Is there a bond in the 2pσ state of OH⁸⁺?

An electron in ℝ³ has H = −½Δ − 8/r_A − 1/r_B in atomic units, with A and B fixed R apart. In ξ = (r_A+r_B)/R and η = (r_B−r_A)/R, the level that becomes 2p in the united atom, 2pσ, has axial angular momentum m = 0, no node in ξ and one node in η. With its energy E(R), does W = E + 8/R have a well, or dip under its limit at infinite R?

Bounds are rounded outwards (lower ones down, upper ones up), with distances after "good to" rounded up. The percentage and the limit on t come from the printed numbers, and are rounded down.

1sσ and 2pσ never cross, so at large R they end at −32 (n = 1 on A) and −8 (n = 2 on A), 2pσ with parabolic numbers n₁ = 0, n₂ = 1. There W ≈ −8 + 7/R − 3/(8R²) − 3/(32R³) (uncertified), which repels at long range through the charges 1 and 7 of the fragments.

With E = −2p²/R², 2r_Ar_B(H−E) is the sum of X = −∂(ξ²−1)∂ + p²(ξ²−1) − 9Rξ on ξ > 1 and Y = −∂(1−η²)∂ + p²(1−η²) − 7Rη on |η| < 1. X's lowest eigenvalue α and Y's second β grow with p and cancel at the level, so 2pσ lies above a trial energy exactly when α + β > 0 there. On Laguerre and Legendre series, X and Y are diagonal plus a sum of squares. Dropping the squares beyond a cut gives exact floors under α and β, and zeroing the coefficients beyond it gives ceilings. At R = 0.6, cuts at N Laguerre and L Legendre terms give:
N | L | W ≥ | W ≤ | above −8?
2 | 3 | 0.7 | 3.4 | yes
2 | 5 | 2.9 | 3.0 | yes

By the virial theorem the product RE falls as R grows, with slope −⟨−½Δ⟩. So a floor under E at R keeps W ≥ −8 inwards as far as (RE + 8)/(−8). From R = 10:
E(10) ≥ −8.11, so RW ≥ 10×(−8.11) + 8 = −73.1, good to 9.14.
E(9.14) ≥ −8.12, so RW ≥ 9.14×(−8.12) + 8 = −66.2168, good to 8.28.
E(8.28) ≥ −8.13, so RW ≥ 8.28×(−8.13) + 8 = −59.3164, good to 7.42.
E(7.42) ≥ −8.15, so RW ≥ 7.42×(−8.15) + 8 = −52.473, good to 6.56.
E(6.56) ≥ −8.17, so RW ≥ 6.56×(−8.17) + 8 = −45.5952, good to 5.7.
E(5.7) ≥ −8.19, so RW ≥ 5.7×(−8.19) + 8 = −38.683, good to 4.84.
E(4.84) ≥ −8.23, so RW ≥ 4.84×(−8.23) + 8 = −31.8332, good to 3.98.
E(3.98) ≥ −8.28, so RW ≥ 3.98×(−8.28) + 8 = −24.9544, good to 3.12.
E(3.12) ≥ −8.37, so RW ≥ 3.12×(−8.37) + 8 = −18.1144, good to 2.27.
E(2.27) ≥ −8.53, so RW ≥ 2.27×(−8.53) + 8 = −11.3631, good to 1.43.
E(1.43) ≥ −8.94, so RW ≥ 1.43×(−8.94) + 8 = −4.7842, good to 0.6.
E(0.6) ≥ −10.4, so RW ≥ 0.6×(−10.4) + 8 = 1.76, which isn't negative.
These 12 steps (70 ms) prove W ≥ −8 for all R ≤ 10. They exclude neither a well above −8 nor one beyond 10. The 7/R alone would allow steps of 7/8 ≈ 0.875; the first is 0.86, and the shortest but the last 0.83.

At R = 0.6, E ≤ −10.35 lies at least 2.35 under −8, which is at least 17.6% of the repulsion 8/0.6. Multiplying both charges by t and dividing R by t multiplies E by t² and the repulsion by t³, so 2pσ would dip under its limit for t < 0.176.